Ground-state bootstrap of a double well coupled to three harmonic modes

On the whole of ℝ⁴, with ħ = 1, H = ½(p_x² + p_y² + p_z² + p_w²) + V and
  V = 0.5(x² − 1)² + 3y² + 0.5x²y² + 3(z − y)² + 0.5(w − x²/2)².
Bound the ground energy E₀ on both sides.

Bounds, including derived ones, are rounded outwards (lower ones down, upper ones up). Widths and growth factors come from the printed numbers, and keep two significant digits.

Expanded, V = 0.625x⁴ + 0.5x²y² − 0.5x²w − x² + 6y² − 6yz + 3z² + 0.5w² + 0.5. The ground state is invariant under x → −x and (y, z) → (−y, −z). The partial derivatives of V are
  V_x = 2.5x³ + xy² − xw − 2x
  V_y = x²y + 12y − 6z
  V_z = −6y + 6z
  V_w = −0.5x² + w
Stationarity, ⟨[H, O]⟩ = 0, gives
  O = xp_x: ⟨p_x²⟩ = 2.5⟨x⁴⟩ + ⟨x²y²⟩ − ⟨x²w⟩ − 2⟨x²⟩
  O = yp_y: ⟨p_y²⟩ = ⟨x²y²⟩ + 12⟨y²⟩ − 6⟨yz⟩
  O = zp_z: ⟨p_z²⟩ = −6⟨yz⟩ + 6⟨z²⟩
  O = wp_w: ⟨p_w²⟩ = −0.5⟨x²w⟩ + ⟨w²⟩
  O = p_w: −0.5⟨x²⟩ + ⟨w⟩ = 0
  O = yp_z − zp_y: −⟨x²yz⟩ − 6⟨y²⟩ − 6⟨yz⟩ + 6⟨z²⟩ = 0
So E₀ = ⟨ε⟩, with ε = 1.875x⁴ + 1.5x²y² − 1.25x²w − 2x² + 12y² − 12yz + 6z² + w² + 0.5.

Every state has ⟨O†O⟩ ≥ 0, and the ground state also has ⟨O†[H, O]⟩ ≥ 0, as O cannot lower its energy. For O = ∂_x + W, with a polynomial W, these are ⟨P⟩ ≥ 0 and ⟨N⟩ ≥ 0, where
  P = xV_x + W² − W_x, N = ½V_xx − 2WV_x + 0.5|∇W|², and likewise in the other variables.

From below:
  O = ∂_x + 0.4x: P₁ = 2.5x⁴ + x²y² − x²w − 1.84x² − 0.4
  O = ∂_y + 3.2y − 1.1z: P₂ = x²y² + 22.24y² − 13.04yz + 1.21z² − 3.2
  O = ∂_z − 1.1y + 2.1z: P₃ = 1.21y² − 10.62yz + 10.41z² − 2.1
  O = ∂_w + w − 0.5x²: P₄ = 0.25x⁴ − 1.5x²w + 2w² − 1
  ε − 0.5P₁ − 0.5P₂ − 0.5P₃ − 0.5P₄ = 0.5x⁴ + 0.5x²y² − 1.08x² + 0.275y² − 0.17yz + 0.19z² + 3.85
This equals 3.25 + 0.5x²y² + Σ vᵀGv, where the positive pivots of G's Gaussian elimination show that it is a sum of squares:
  v = (x², 1), G = [0.5, −0.54; −0.54, 0.6], pivots ≈ 0.50, 0.017
  v = (z, y), G = [0.19, −0.085; −0.085, 0.275], pivots ≈ 0.19, 0.24
Hence E₀ ≥ 3.25.

From above:
  O = ∂_x + 2.9x: N₅ = −14.5x⁴ − 5.8x²y² + 5.8x²w + 15.35x² + 0.5y² − 0.5w + 3.205
  O = ∂_y + 3.7y: N₆ = −7.4x²y² + 0.5x² − 88.8y² + 44.4yz + 12.845
  O = ∂_z + 2.4z: N₇ = 28.8yz − 28.8z² + 5.88
  O = ∂_w + w: N₈ = x²w − 2w² + 1
  −ε − 0.131N₅ − 0.137N₆ − 0.21N₇ − 0.504N₈ − 0.059V_w = 0.0245x⁴ + 0.2736x²y² − 0.0138x²w − 0.04985x² + 0.1001y² − 0.1308yz + 0.048z² + 0.008w² + 0.0065w − 4.41842
This equals −4.46 + 0.2736x²y² + Σ vᵀGv:
  v = (w, x², 1), G = [0.008, −0.0069, 0.00325; −0.0069, 0.0245, −0.024925; 0.00325, −0.024925, 0.04158], pivots ≈ 0.0080, 0.019, 0.014
  v = (z, y), G = [0.048, −0.0654; −0.0654, 0.1001], pivots ≈ 0.048, 0.011
Hence E₀ ≤ 4.46.

Give weight 1 to x and y and weight 2 to z, w and each momentum. Both conditions, for all O up to a total weight, and stationarity, for products of two such O, form a semidefinite program in the moments. Its least and greatest ⟨H⟩ bound E₀, and its duals are checked exactly. The width between the bounds is relative to the zero-point energy, E₀ − min V ≈ 3.90.

constraints | free moments | lower | upper | width | seconds
⟨V⟩ with position moments only | 11 | 0 | none | — | 0.08
weight 2, without ⟨O†[H, O]⟩ ≥ 0 | 10 | 3.35 | none | — | 0.1
weight 2 (12 operators) | 10 | 3.35 | 4.23 | 0.23 | 0.2
weight 3 (28 operators) | 34 | 3.884 | 4.03 | 0.037 | 0.4
weight 4 (72 operators) | 83 | 3.897148 | 3.89741 | 6.7×10⁻⁵ | 4
weight 5 (144 operators) | 219 | 3.8971843 | 3.89718581 | 3.9×10⁻⁷ | 72

Trial states give E₀ ≤ 4.13 (Hartree product) and E₀ ≤ 3.8971875 (20 oscillator states a variable). The bootstrap's upper bound passes the first at weight 3.

With constraints left out at weight 4, each bound's distance from the opposite end of the best interval, [3.8971843, 3.89718581], grows by the factor in brackets:

restriction | lower | upper
momenta appear in no product | 3.879 (×480) | 4.16 (×1200)
no O above weight 2 mixes variables | 3.881 (×430) | 3.964 (×300)
no O above weight 2 mixes three variables | 3.897148 (×1.0) | 3.89742 (×1.0)
⟨O†[H, O]⟩ ≥ 0 only to weight 3, stationarity kept | 3.8930 (×110) | 4.02 (×540)
no O of weight 4 acts on x | 3.885 (×320) | 4.02 (×540)

The same constraints bound other means. The further columns are uncertified.

mean of | certified at weight 4 | a loose optimum at weight 2, without ⟨O†[H, O]⟩ ≥ 0 | Hartree product state
w | [0.27004, 0.27021] | 0.55 | 0.27
x² | [0.54009, 0.54042] | 1.10 | 0.53
y² | [0.17590, 0.17591] | 0.18 | 0.14
z² | [0.26947, 0.26948] | 0.27 | 0.20
w² | [0.59167, 0.59176] | 0.80 | 0.57
x²y² | [0.09202, 0.09208] | 0 within 10⁻⁴ | 0.075
z²w² | [0.15918, 0.15921] | not fixed | 0.12
y²w² | [0.10364, 0.10366] | not fixed | 0.081
x⁴ | [0.69777, 0.69828] | 1.22 | 0.67

The covariance of x² and y² is in [−0.00305, −0.00292], so they are anticorrelated. The variance of z is at least 0.269, so the dipole sum rule makes its polarizability at least 4 × 0.269² ≥ 0.289. The harmonic approximation min V + ½Σω, with min V ≈ 0 and ω ≈ 0.87, 1.60, 2.29, 4.06, gives 4.41, which is provably too high.